Two electrons in a prolate quantum dot

Two electrons in a trap with frequencies 1.5, 1.5 and 1 have the relative Hamiltonian H = p² + ¼[2.25(x² + y²) + z²] + λ/r on ℝ³, in oscillator units, with λ = 2. E₁ ≤ E₂ ≤ … are its triplet levels that are even in z, with angular momentum 1 about that axis.

Bounds, including ρ, are rounded outwards (lower ones down, upper ones up). Gaps come from the printed numbers.

At λ = 0, the levels (i + ½) + 1.5(j + 1), with i even and j = 1, 3, …, begin with 3.5 at (0, 1), 5.5 at (2, 1), 6.5 at (0, 3), 7.5 at (4, 1) and 8.5 at (2, 3). The tangent 2/r ≥ 3/2.08 − r²/2.08³ takes 0.4445 off each squared trap frequency, leaving modes 0.7453 and 1.3437. So E₁ ≥ 4.502 from 1.4423 + 0.5 × 0.7453 + 2 × 1.3437 and E₂ ≥ 5.992 from 1.4423 + 2.5 × 0.7453 + 2 × 1.3437.

Trial functions are rᵏ Y(l, m = 1) exp(−0.3r²), with θ the angle from the z axis and |l| ≤ k ≤ D. H sends rᵏ to [l(l + 1) − k(k + 1)]rᵏ⁻² + λrᵏ⁻¹ + (1.2k + 1.8)rᵏ + (0.2025 − 0.3125 cos²θ)rᵏ⁺², and between l = 1, 3 and 5, cos²θ has diagonal 1/5, 7/15, 19/39 and couplings √(8/175) and √(40/693).

Levels rise with λ, and if Eₙ₊₁ ≥ ρ, a state with mean η < ρ and variance σ² proves Eₙ ≥ η − σ²/(ρ − η). So start from E₅ ≥ 8.5, and raise λ while the Ritz value of E₄ (D = 28) stays under that.
λ | Ritz values just below η | η − σ²/(ρ − η) | from here on
2 | 4.68, 6.34, 7.53 | 8.2205 − (4.9×10⁻¹⁷)/(8.5 − 8.2205) | E₄ ≥ 8.22

At λ = 2, take ρ = 8.22. On the lowest three Ritz vectors, each negative eigenvalue μ of H − ρ against (H − ρ)² gives one of Lehmann's lower bounds ρ + 1/μ, from E₃ down. E₁'s gap is relative to its Coulomb shift 1.18.
D | functions | E₃ | E₂ | E₁ | σ² for E₁ | gap | time
4 | 6 | [7.42, 7.56] | [6.27, 6.49] | [4.6763, 4.6803] | 0.012 | 0.34% | 7 ms
6 | 12 | [7.5294, 7.5353] | [6.322, 6.347] | [4.67732, 4.67748] | 0.00053 | 0.014% | 9 ms
8 | 20 | [7.53419, 7.53441] | [6.3354, 6.3371] | [4.6773903, 4.6773949] | 1.6×10⁻⁵ | 0.00039% | 10 ms
12 | 42 | [7.53438891, 7.53438902] | [6.3366269, 6.3366289] | [4.677393086, 4.677393090] | 8.1×10⁻⁹ | 3.4×10⁻⁷% | 30 ms
For E₁ alone, ρ = 5.992 would have served too. E₁'s trial state has weights 0.9677, 0.0316, 0.0007 in l = 1, 3, 5, and under 0.0001 in each other l.